Temple and Schur bounds for Fe₄ as a sulfide-bridged cubane

Sites 1, 2, 3 are Fe²⁺ (s = 2); site 4 is Fe³⁺ (s = 5/2). H = Σ J Sᵢ·Sⱼ over 6 bonds (model values, cm⁻¹):
J = 150 on 1–4, 2–3
J = 100 on 2–4, 3–4
J = 50 on 1–2, 1–3
Bound E(S), the lowest energy of total spin S, and find the ground state's spin.

Bounds are rounded outwards (lower ones down, upper ones up), and the squared elements w and the terms of Schur's sum are rounded up. Errors and differences come from the printed numbers.

With S(…) summing spins, H is H₀ = 150 S₂·S₃ + 50 S₁·S(2,3) + 100 S(1,2,3)·S₄ plus V = 50 S₁·S₄. If S(2,3) and S(1,2,3) have spins a and b, H₀ has Kambe's levels ε = 50 a(a+1) − 25 b(b+1) + 50 S(S+1) − 1487.5. Also 50 S₁·S₄ ≥ −50×2×(5/2 + 1) = −350.

By Weyl, a sector's nth level is at least its nth ε − 350; ρ is this bound for n = 2. Its first Kambe state has ⟨H⟩ = η ≥ E, where each bond of V adds J × projection factors × the dot product of the groups it joins. V's squared elements w to other states follow from 6j symbols, and only nonzero ones are listed. Temple gives E ≥ η − Σw/(ρ − η) if η < ρ. The Schur complement gives E ≥ L if L < ρ and Σ w/(ε − 350 − L) ≤ η − L.

S = 1/2, 9 multiplets: (a, b) = (1, 3) at ε = −1650, (0, 2) at −1600, (1, 2) at −1500, (2, 3) at −1450, …
  η = −1650 + 50×(2/3)×(−10) = −5950/3, between −1983.334 and −1983.333, and ρ = −1950.
  To (1, 2) at −1500: w = 50²×7/18 < 972.3
  Temple: E ≥ −1983.334 − 972.3/33.333 ≥ −2012.51, worse than Weyl's −2000.
  Schur: L = −1990.27 works, as 972.3/140.27 ≤ 6.932 ≤ 6.936.

S = 3/2, 15 multiplets: (a, b) = (1, 3) at ε = −1500, (2, 4) at −1500, (0, 2) at −1450, (1, 2) at −1350, …
  η = −1500 + 50×(2/3)×(−17/2) = −5350/3, between −1783.334 and −1783.333. The lowest ε is degenerate, so Weyl's E ≥ −1850 stands.

Diagonalization certifies −1988.2783 ≤ E(1/2) ≤ −1988.2782. Errors from that upper end, relative to η − E ≈ −1983.333 + 1988.2782 = 4.9452, with Schur and Ritz keeping the lowest Kambe states exactly:
  Weyl: ≥ −2000 (237%)
  Temple: ≥ −2012.51 (490%)
  1 to 2 states: ≥ −1990.27 (40%), ≤ −1983.333 (100%)
  3 states: ≥ −1988.2783 (<0.01%), ≤ −1988.2782 (<0.01%)
Second-order perturbation theory, −1983.333 − 972.3/150 ≈ −1989.82, is too low by 31% of η − E.

For other spins Weyl gives E(5/2) ≥ −1600 from (1, 3), E(7/2) ≥ −1250 from (1, 3), E(9/2) ≥ −800 from (1, 3), and no less for the rest. So S = 1/2 is lowest, by between −1850 + 1988.2782 = 138.2782 and −1783.333 + 1988.2783 = 204.9453 cm⁻¹.